Bounds on ground-state correlations in the Hubbard model on the ladder with decorated rungs at n = 1

Spin-½ electrons move on an infinite one-dimensional lattice with sites A, B and C in each cell. Each cell's bonds, with the far end's cell offset in brackets, are of two types:
  α (legs): A–A(1), C–C(1)
  β (rungs): A–B, B–C
Coordination numbers are 3 for A and C, and 2 for B.

  H = −Σ_bonds t T_ij + Σ_sites (U/2) q_i²,

with T_ij = Σ_σ (c†_iσ c_jσ + h.c.) and q_i = n_i − 1. Here t = 1 and U = 8. There is n = 1 electron per site, and e is the ground-state energy per site. What can be proved about ⟨q(B0)²⟩ and ⟨S(A0)·S(A1)⟩, with S_i the spin at i, and about other local means, in any ground state averaged over the translations and point symmetries of H? Sites are named by position, so B1 is site B of cell 1.

Bounds and proved ranges are rounded outwards (lower ends down, upper ends up). Percentages and ratios come from the printed numbers.

Averaging also over spin rotations and the particle–hole symmetry changes none of the means bounded here. The state's expectation values (moments) have the given density, and obey four more kinds of constraint. Minimizing and maximizing a mean over all symmetric moments that do so is a semidefinite program, whose dual certifies the range.

Positivity: ⟨O†O⟩ ≥ 0 for every O on one bond, and for all linear combinations of the following. Operators are taken from windows: those of radius 0 to 7, counted in bonds, around the site A0 hold 1, 4, 9, 15, 21, 27, 33 and 39 sites. The largest supplies c_i; b_i. That of radius 2 supplies S_i; {n_i, n_i²}; c_i c_i; c†_i c_j; c_i c_j; q_i c_j; S_i c_j; c†_i c_j c_j; S_i S_j. Here a pair i, j is a bond; b_iσ = (2n_i,−σ − 1)c_iσ. Adjoints and all spin components are included. These involve 709 moments and give e ≥ −0.4554.

Energy: a ground state lies below every trial state. Uncorrelated sites, filled at random so as to minimize just the on-site terms, have energy 0. A Hartree–Fock state in a doubled cell (local spins up to 0.47, hardly any net spin) gives e ≤ −0.3246. Matrix-product states of bond dimension 16, 40 and 100 give e ≤ −0.3880, −0.4004 and −0.4019. So the moments' energy is held below −0.4019.

Stationarity: ⟨[H, O]⟩ = 0 for every number-conserving O. A search among O of low degree gave 35 independent equations with no new moments, raising the bound to −0.4539. Examples follow. We write P_ij = c†_i↑ c†_i↓ c_j↓ c_j↑ + h.c., X_ij = Σ_σ (c†_iσ c_jσ + h.c.)(n_i,−σ − ½), Y_ij = Σ_σ (c†_iσ c_jσ + h.c.)(n_i,−σ − n_j,−σ)², S_ij = ½ c†_i σ c_j + h.c. (σ being the Pauli matrices) and R_kij = c†_k↑ c†_k↓ (c_i↓ c_j↑ + c_j↓ c_i↑) + h.c.
O = Σ_σ (n_i,−σ − ½) c†_iσ c_jσ − h.c., with i = B0, j = A0, gives after merging equivalent terms
  −1 + 2⟨q(B0)²⟩ − ⟨q(A0) q(B0)⟩ + 4⟨S(A0)·S(B0)⟩ + 2⟨P(A0,B0)⟩ + 4⟨Y(A0,B0)⟩ + 2⟨X(B0,A1)⟩ − 0.5⟨q(B0) T(A0,C0)⟩ + 2⟨S(B0)·S(A0,C0)⟩ + ⟨R(B0,A0,C0)⟩ = 0.
From the best trial state's unrounded means these terms are about −1.0000, 0.1552, 0.0351, −1.5643, 0.0703, 2.3396, 0.0357, 0.0365, −0.1812 and 0.0730, with sum −0.0001. Without stationarity, the moments found at the lowest and highest ⟨q(B0)²⟩ make it −1.34 and 1.35.
O = Σ_σ (n_i,−σ − ½) c†_iσ c_jσ − h.c., with i = A0, j = B0, gives after merging equivalent terms
  −1 + 2⟨q(A0)²⟩ − ⟨q(A0) q(B0)⟩ + 4⟨S(A0)·S(B0)⟩ + 2⟨P(A0,B0)⟩ + 4⟨Y(A0,B0)⟩ + ⟨X(A0,C0)⟩ − ⟨q(A0) T(B0,A1)⟩ + 4⟨S(A0)·S(B0,A1)⟩ + 2⟨R(A0,B0,A1)⟩ = 0.
From the best trial state's unrounded means these terms are about −1.0000, 0.1967, 0.0351, −1.5643, 0.0703, 2.3396, 0.0206, 0.0625, −0.2855 and 0.1250, which cancel to four decimals. Without stationarity, the moments found at the lowest and highest ⟨q(B0)²⟩ make it −1.15 and 0.95.
O = Σ_σ (n_i,−σ − ½) c†_iσ c_jσ − h.c., with i = A2, j = A1, gives after merging equivalent terms
  −1 + 2⟨q(A1)²⟩ − ⟨q(A1) q(A2)⟩ + 4⟨S(A1)·S(A2)⟩ + 2⟨P(A1,A2)⟩ + 4⟨Y(A1,A2)⟩ + ⟨X(A1,B2)⟩ + ⟨X(A0,A2)⟩ − 0.5⟨q(A2) T(A1,B2)⟩ + 2⟨S(A2)·S(A1,B2)⟩ + ⟨R(A2,A1,B2)⟩ − 0.5⟨q(A2) T(A1,A3)⟩ + 2⟨S(A2)·S(A1,A3)⟩ + ⟨R(A2,A1,A3)⟩ = 0.
From the best trial state's unrounded means these terms are about −1.00, 0.20, 0.03, −1.09, 0.05, 1.84, 0.03, 0.02, 0.03, −0.14, 0.06, 0.03, −0.11 and 0.05, which cancel to two decimals. Without stationarity, the moments found at the lowest and highest ⟨q(B0)²⟩ make it −0.05 and −0.03.

Stability: the state is a ground state of H − μN for some chemical potential μ, so ⟨O†[H − μN, O]⟩ ≥ 0. This is imposed for linear combinations of one-site operators from the window of radius 2. Particle–hole symmetry allows μ = 0, so they may add or remove particles. For Hermitian O it is the sum rule ⟨[O, [H, O]]⟩ ≥ 0:
  O = q(B0) gives 2⟨T(A0,B0)⟩ ≥ 0.

The table has the proved ranges as constraints are added, and then as some are weakened again.
constraints | ⟨q(B0)²⟩ | ⟨S(A0)·S(A1)⟩ | seconds
single bonds and energy | 0.000 to 0.686 | −0.746 to 0.237 | <0.1
positivity and energy | 0.024 to 0.177 | −0.423 to −0.080 | 2
+ stationarity | 0.050 to 0.134 | −0.413 to −0.083 | 3
+ stability | 0.050 to 0.133 | −0.413 to −0.083 | 3
all four, with the mean-field ceiling −0.3246 | 0.023 to 0.162 | −0.437 to 0.105 | 3
no energy ceiling | 0.000 to 0.175 | −0.445 to 0.250 | 3
no energy ceiling and no stability | 0.000 to 1.000 | −0.448 to 0.250 | 2
For ⟨q(B0)²⟩, stationarity narrows the range by 45%, and stability then narrows it by 1.2%. With no ceiling it is 2.1 times as wide, and there stability cuts 83% of the range. For ⟨S(A0)·S(A1)⟩, stationarity narrows the range by 3.8%. With no ceiling it is 2.1 times as wide.

With all constraints, the proved ranges are these, beside uncertified values.
mean | bonds apart | proved range | best trial state | mean field
⟨q(B0)²⟩ | 0 | 0.050 to 0.133 | 0.078 | 0.059
⟨q(A0)²⟩ | 0 | 0.080 to 0.163 | 0.098 | 0.086
⟨T(A0,A1)⟩ | 1 | 0.398 to 0.750 | 0.517 | 0.470
⟨T(A0,B0)⟩ | 1 | 0.443 to 0.814 | 0.635 | 0.479
⟨S(A0)·S(A1)⟩ | 1 | −0.413 to −0.083 | −0.271 | −0.228
⟨S(A0)·S(B0)⟩ | 1 | −0.458 to −0.151 | −0.391 | −0.235
⟨S(A0)·S(B1)⟩ | 2 | −0.324 to 0.250 | 0.144 | 0.214
⟨S(A0)·S(A2)⟩ | 2 | −0.411 to 0.250 | 0.108 | 0.207
⟨S(A0)·S(C0)⟩ | 2 | −0.364 to 0.250 | 0.164 | 0.207
⟨q(A0) q(B0)⟩ | 1 | −0.061 to −0.016 | −0.035 | −0.029
⟨q(A0) q(A1)⟩ | 1 | −0.065 to −0.001 | −0.027 | −0.028
⟨q(A0) q(C0)⟩ | 2 | −0.057 to 0.052 | −0.002 | −0.0003
⟨q(A0) q(A2)⟩ | 2 | −0.054 to 0.053 | −0.001 | −0.0004
⟨q(A0) q(B1)⟩ | 2 | −0.037 to 0.034 | −0.001 | −0.0004
⟨P(A0,B0)⟩ | 1 | 0.017 to 0.058 | 0.035 | 0.029
⟨P(A0,A1)⟩ | 1 | 0.006 to 0.057 | 0.027 | 0.028

The sign of the spin correlation is antiferromagnetic for ⟨S(A0)·S(A1)⟩ and ⟨S(A0)·S(B0)⟩, and left open for ⟨S(A0)·S(B1)⟩, ⟨S(A0)·S(A2)⟩ and ⟨S(A0)·S(C0)⟩. The ranges exclude none of the mean-field values. The energy itself is known to 13% of the 0.4019 gained over the uncorrelated sites: −0.4539 ≤ e ≤ −0.4019.